Anisotropic two-photon Rabi model with a Stark term: which of two sectors lies lower

A doublet (σz = ±1, σ₊ = σ₋† = |↑⟩⟨↓|) couples to an untruncated oscillator a. In units of a's quantum,
H = a†a + 0.1σz + 0.5σz a†a + 0.4(a²σ₊ + a†²σ₋) + 0.1(a†²σ₊ + a²σ₋).
E₁ is the lowest energy among the states that H connects to |0,↓⟩ (no quanta), and E₂ the same for |0,↑⟩. Enclose E₂ − E₁.

Bounds are rounded outwards (lower ones down, upper ones up), and pivots are rounded down. Gaps come from the printed numbers.

First sector. a²σ₊ annihilates |0,↓⟩, and a†²σ₊ and a†²σ₋ alternately generate |0,↓⟩, |2,↑⟩, |4,↓⟩, |6,↑⟩, |8,↓⟩, …. In this chain d(n) = ⟨n|H|n⟩ and β(n) = ⟨n−1|H|n⟩², counting sites from 0.
|4j,↓⟩: d(2j) = 4j − 0.1 − 0.5(4j) = 2j − 0.1, β(2j) = 0.16(4j)(4j−1).
|4j+2,↑⟩: d(2j+1) = (4j+2) + 0.1 + 0.5(4j+2) = 6j + 3.1, β(2j+1) = 0.01(4j+2)(4j+1).
Thus d = −0.1, 3.1, 1.9, 9.1, 3.9, 15.1, 5.9, 21.1, … and β = 0, 0.02, 1.92, 0.3, 8.96, 0.9, 21.12, 1.82, ….

Second sector. a²σ₋ annihilates |0,↑⟩, and a†²σ₋ and a†²σ₊ alternately generate |0,↑⟩, |2,↓⟩, |4,↑⟩, |6,↓⟩, |8,↑⟩, ….
|4j,↑⟩: d(2j) = 4j + 0.1 + 0.5(4j) = 6j + 0.1, β(2j) = 0.01(4j)(4j−1).
|4j+2,↓⟩: d(2j+1) = (4j+2) − 0.1 − 0.5(4j+2) = 2j + 0.9, β(2j+1) = 0.16(4j+2)(4j+1).
Thus d = 0.1, 0.9, 6.1, 2.9, 12.1, 4.9, 18.1, 6.9, … and β = 0, 0.32, 0.12, 4.8, 0.56, 14.4, 1.32, 29.12, ….

In the second sector, ψ = (50, −26, 2, −1) has Σψ² = 3181 and Σdψ² = 250 + 608.4 + 24.4 + 2.9 = 885.7, and the links subtract 2(1300√0.32 + 52√0.12 + 2√4.8) ≥ 1515.5, so ⟨H⟩ ≤ (885.7 − 1515.5)/3181 ≤ −0.197. For any weight q > 0, a link can lower the energy by at most qψ(n)² + (β/q)ψ(n−1)², by a completed square. So H ≥ diag R, with R(n) = d(n) − q(n) − β(n+1)/q(n+1) and q(0) = 0. In the first sector, q(2j) = 0.4(4j) and q(2j+1) = 0.4(4j+2) give
R(2j) = 2j − 0.1 − 0.4(4j) − 0.025(4j+1) = 0.3j − 0.125,
R(2j+1) = 6j + 3.1 − 0.4(4j+2) − 0.4(4j+3) = 2.8j + 1.1.
Beyond site 3, R(n) ≥ R(4) = 0.475 ≥ x = −0.11, so there the pivots of H − x, eliminated inwards by p(n) = d(n) − x − β(n+1)/p(n+1), are at least q(n). From q(4) = 3.2, rounding down:
p(3): 9.21 − 8.96/3.2 → 6.41
p(2): 2.01 − 0.3/6.41 → 1.963
p(1): 3.21 − 1.92/1.963 → 2.231
p(0): 0.01 − 0.02/2.231 → 0.001
All are positive, so E₁ ≥ −0.11 > −0.197 ≥ E₂.

Conversely, for E₁, ψ = (20, −1, 1) has Σψ² = 402 and Σdψ² = −40 + 3.1 + 1.9 = −35, and the links subtract 2(20√0.02 + 1√1.92) ≥ 8.42, so ⟨H⟩ ≤ (−35 − 8.42)/402 ≤ −0.108. For E₂, q(2j) = 0.4(4j) and q(2j+1) = 0.4(4j+2) give
R(2j) = 6j + 0.1 − 0.4(4j) − 0.4(4j+1) = 2.8j − 0.3,
R(2j+1) = 2j + 0.9 − 0.4(4j+2) − 0.025(4j+3) = 0.3j + 0.025.
Beyond site 3, R(n) ≥ R(5) = 0.625 ≥ x = −0.2, and from q(4) = 3.2:
p(3): 3.1 − 0.56/3.2 → 2.925
p(2): 6.3 − 4.8/2.925 → 4.658
p(1): 1.1 − 0.12/4.658 → 1.074
p(0): 0.3 − 0.32/1.074 → 0.002
Hence 0.087 ≤ E₁ − E₂ ≤ −0.108 + 0.2 = 0.092.

With more digits, and the two gaps' sum relative to the splitting of about 0.0893:
last site kept | E₁ | E₂ | both gaps/splitting | decided | time
1 | [−0.1100, −0.1062] | [−0.210, −0.192] | 0.24 | yes | 6 ms
2 | [−0.10914, −0.10887] | [−0.1989, −0.1968] | 0.027 | yes | 7 ms
3 | [−0.108967, −0.108938] | [−0.19835, −0.19823] | 0.0017 | yes | 6 ms
4 | [−0.1089610, −0.1089592] | [−0.198277, −0.198264] | 1.7e-4 | yes | 7 ms
5 | [−0.10895984, −0.10895966] | [−0.19827349, −0.19827286] | 9.1e-6 | yes | 7 ms
So −0.08931383 ≤ E₂ − E₁ ≤ −0.08931302 from the last row, against 0.2 without the coupling. The last row's upper states have ⟨a†a⟩ ≈ 0.0160 and ⟨σz⟩ ≈ −0.992, against ⟨a†a⟩ ≈ 0.443 and ⟨σz⟩ ≈ 0.564 (uncertified).

With the couplings scaled by λ:
λ | E₂ − E₁
0.25 | [0.176, 0.177]
0.5 | [0.111, 0.112]
0.75 | [0.0191, 0.0192]
1 | [−0.0894, −0.0893]
1.25 | [−0.206, −0.205]
1.5 | [−0.316, −0.315]
Both levels are continuous in λ, so they cross between λ = 0.75 and 1.